Relaxation rate of a birth–death process with self-repressed production

A count n = 0, 1, 2, … rises by one at rate b(n) = 6n/(n + 2) + 20/(n + 3) (saturating self-activation + self-repressed production) and falls by one at rate d(n) = 0.2n(n − 1) + 3 min(n, 2) (pairwise competition + service). Bound the generator's gap Δ, with no cut-off on n.

Bounds are rounded outwards (lower ones down, upper ones up), and the constant B in Hardy's inequality is rounded up. Percentages come from the printed bounds.

For any observable f, the differences f(n+1) − f(n) decay under a tridiagonal matrix whose row n is −d(n), a(n) = b(n) + d(n+1), −b(n+1). Constants drop out, so its lowest level is Δ. A positive trial vector with successive ratios v(n) gives Chen's Barta-type bound Δ ≥ inf κ(n), κ = a(n) − d(n)/v(n−1) − b(n+1)v(n).
With v = 1, κ = (2n⁴ + 18n³ + 52n² + 88n − 40)/[5(n + 3)(n + 2)(n + 4)] for n ≥ 2, and runs 8/3, 3.4, 13/15, 1.28, 117/70, 130/63, …. Its least value is at n = 2, so Δ ≥ 13/15.

From π(n+1)/π(n) = b(n)/d(n+1), the equilibrium π runs 0.079, 0.176, 0.193, 0.187, 0.155, 0.106, 0.060, 0.028, 0.011, 0.0035, …, with median 3. Hardy's inequality gives Δ ≥ 1/(4B), where B is the largest product of a tail's probability and the resistance Σ1/(πb) between it and the median. From the unrounded π, the largest on each side are 0.256 × 1.55 for n ≤ 1 and 0.210 × 1.71 for n ≥ 5. So Δ ≥ 1/(4 × 0.397) ≥ 0.629.

To force κ ≥ x, take p(n) = b(n+1)v(n) from the pivots p(n) = a(n) − x − b(n)d(n)/p(n−1):
n | b | d | a | p at x = 1.86, rounded down | at 1.87, up
0 | 20/3 | 0 | 29/3 | 7.806 | 7.797
1 | 7 | 3 | 13.4 | 8.849 | 8.837
2 | 7 | 6.4 | 14.2 | 7.277 | 7.261
3 | 104/15 | 7.2 | 46/3 | 6.613 | 6.589
4 | 48/7 | 8.4 | 118/7 | 6.287 | 6.246
5 | 95/14 | 10 | 263/14 | 6.132 | 6.052
6 | 121/18 | 12 | 1901/90 | 6.107 | 5.924
7 | 20/3 | 14.4 | 358/15 | 6.287 | 5.792
8 | 364/55 | 17.2 | 1486/55 | 7.052 | 5.495
9 | 217/33 | 20.4 | 1009/33 | – | 4.294
10 | 85/13 | 24 | 449/13 | – | −3.876
As p(8) ≥ b(9), continue with v = 1. Then κ(9 + j) − 1.86 ≥ (20j⁴ + 807j³ + 11752j² + 72217j + 152492)/[50(j + 12)(j + 11)(j + 13)] ≥ 0, so Δ ≥ 1.86. The pivot −3.876 shows that a finite block has a level at or below 1.87, so Δ ≤ 1.87.

The same two tests, with x optimized:
pivots kept | tail v | Δ ≥ | Δ ≤ | width over the best upper bound | seconds
2 | 1 | 0.866 | 6.59 | 307% | 0.2
4 | 51/50 | 1.70 | 3.36 | 89% | 0.2
6 | 1 | 1.787 | 2.25 | 25% | 0.2
8 | 1 | 1.853 | 1.933 | 4.3% | 0.2
10 | 1 | 1.8664 | 1.8734 | 0.37% | 0.2
12 | 1 | 1.86741 | 1.86772 | 0.017% | 0.1
14 | 1 | 1.86744 | 1.86746 | 0.0011% | 0.1

So 1.86744 ≤ Δ ≤ 1.86746, a width of 0.0011% of the upper bound. Hardy reaches 34% of that bound, and v = 1 reaches 46%. The test function n has ⟨b⟩/Var n ≈ 6.88/3.64, about 1.01 times that bound (uncertified).